Zero-point energy of BeCl₂ with the exact kinetic energy

In BeCl₂, let ρ₁ and ρ₂ be the vectors from the central Be to the two Cl atoms, in units of 1.806 Å, and θ the angle between them. Put uᵢ = 1/|ρᵢ|, zᵢ = 1 − uᵢ and d = cos θ + 1. With the commonest isotopes and the centre of mass removed, in cm⁻¹,

H = −0.1478(∇₁² + ∇₂²) − (0.7573∇₁ + 0.7573∇₂)² + V₁ + V₂ + 0.1478(u₁² + u₂²)(37800d + 21000d²) + W,
Vᵢ = 252000zᵢ² − 175000zᵢ³ + 1000000zᵢ⁶,
W = 19000z₁z₂.

The potential was fitted to B3LYP/def2-TZVPP gradients near equilibrium, except for the sixth powers, which were added to keep each Vᵢ above most of its quadratic term. The rounded numbers define H. Bound the lowest of its levels E₀ ≤ E₁ ≤ … with zero angular momentum and no exchange symmetry imposed. All claims are about this model, not about experiment.

Bounds, including any figure marked "at least", are rounded outwards (lower ones down, upper ones up), and the coefficients of inequalities in the safe direction. Gaps and percentages come from the printed bounds.

Three steps lead to a solvable operator below H. The term with the sum of gradients is the central Be atom's kinetic energy, which is nonnegative and is dropped. By Sturm's theorem Vᵢ ≥ 205000zᵢ². And completing squares, 19000z₁z₂ ≥ −9500(z₁² + z₂²).

At zero angular momentum ψ depends only on the lengths ρᵢ and on c = cos θ, and on ρ₁ρ₂ψ each −∇ᵢ² acts as −∂²/∂ρᵢ² + uᵢ²L², with L² = −∂_c(1 − c²)∂_c. What is left therefore separates, since both bonds see the same angular operator L² + 37800d + 21000d². Its lowest levels λ are at least 275, 827.21 and 1381.65, as found in Legendre polynomials with the potential among high degrees replaced by its minimum.

Each bond is then a Kratzer problem k(−∂²/∂ρ² + λu²) + Dz², with levels D(1 − g/n²) for g = D/k and n = v + ½ + √(g + λ + ¼), v = 0, 1, …. For Be–Cl, k = 0.1478 and D = 205000 − 9500 = 195500, so g ≈ 1322730 and the lowest has n − √g ≈ 0.619657 and an energy of at least 210.49. Adding the two bonds' energies at the same λ, for quanta (v₁, v₂, angular), gives E₀ ≥ 420.98 from (0, 0, 0), E₁ ≥ 583.86 from (0, 0, 1), E₂ ≥ 747.28 from (0, 0, 2) and E₃ ≥ 759.96 from (0, 1, 0) (200 ms).

That bound on E₀ is 575 under the best upper bound below, or 58% of E₀. In the best trial state below (uncertified), the central atom's kinetic energy accounts for 355 of it, the lowered stretching curves for 71 and the cross terms for 8; the other 141 is gained by relaxing the state.

Temple's inequality needs a bound on E₁ above E₀ ≈ 996.3, and 583.86 is below it. Call the separable operator H₀. The levels of H₀ + t(H − H₀) rise with t, so a lower bound at one t holds at all larger t, and for H. If at some t a level's Ritz value is under the known bound on the next, Lehmann's method bounds that level and all lower ones from below. Starting from the separable state (0, 0, 8), with 520 functions (27 s):

t | known | Ritz value of the level beneath, at this t | new bounds
0.02 | E₄₀ ≥ 1737.66 | 1708.4 | E₃₉ ≥ 1707.8, E₂₀ ≥ 1459.7
0.04 | E₂₀ ≥ 1459.7 | 1423.4 | E₁₉ ≥ 1423.3, E₁₄ ≥ 1327.8
0.06 | E₁₄ ≥ 1327.8 | 1302.0 | E₁₃ ≥ 1302, E₉ ≥ 1214.5
0.1 | E₉ ≥ 1214.5 | 1199.3 | E₈ ≥ 1199.1, E₆ ≥ 1161.8
0.16 | E₆ ≥ 1161.8 | 1148.5 | E₅ ≥ 1148.4
0.2 | E₅ ≥ 1148.4 | 1135.7 | E₄ ≥ 1135.7, E₃ ≥ 1101.1
0.42 | E₃ ≥ 1101.1 | 1087.8 | E₂ ≥ 1087.7
0.46 | E₂ ≥ 1087.7 | 1075.0 | E₁ ≥ 1074.9

Now take ρ₁^591.8 exp(−591ρ₁) ρ₂^591.8 exp(−591ρ₂) (1 − cos θ)^92 times a polynomial in ρ₁, ρ₂ and cos θ. All integrals are rational multiples of its norm (3.2 s). The Ritz energy ε is an upper bound, and with E₁ ≥ 1074.9 and the variance σ², Temple's lower bound is ε − σ²/(1074.9 − ε), provided that the denominator is positive.

degree | functions | ε | σ² | Temple's bound | gap/E₀
0 | 1 | 1090.8 | 123900 | no bound | –
2 | 10 | 1010.8 | 26760 | 593.3 | 42%
4 | 35 | 998.9 | 6135 | 918.1 | 8.1%
6 | 84 | 996.8 | 1369 | 979.2 | 1.8%
8 | 165 | 996.5 | 297.2 | 992.6 | 0.39%
10 | 286 | 996.34 | 64.05 | 995.51 | 0.083%

So 995.51 ≤ E₀ ≤ 996.34 for BeCl₂. The harmonic frequencies of this H are 1120.70, 393.19, 240.56 and 240.56, and half their sum, 997.505, is too high by at least 1.1. The best state has ⟨zᵢ⟩ = 0.00268 and ⟨d⟩ = 0.011, uncertified.

Gaps and ratios use the printed bounds unless stated. Intermediate decimals and uncertified values are each rounded from full precision, but the half sum and the gain from relaxing use the printed ones. The final lower bound is the row of degree 10.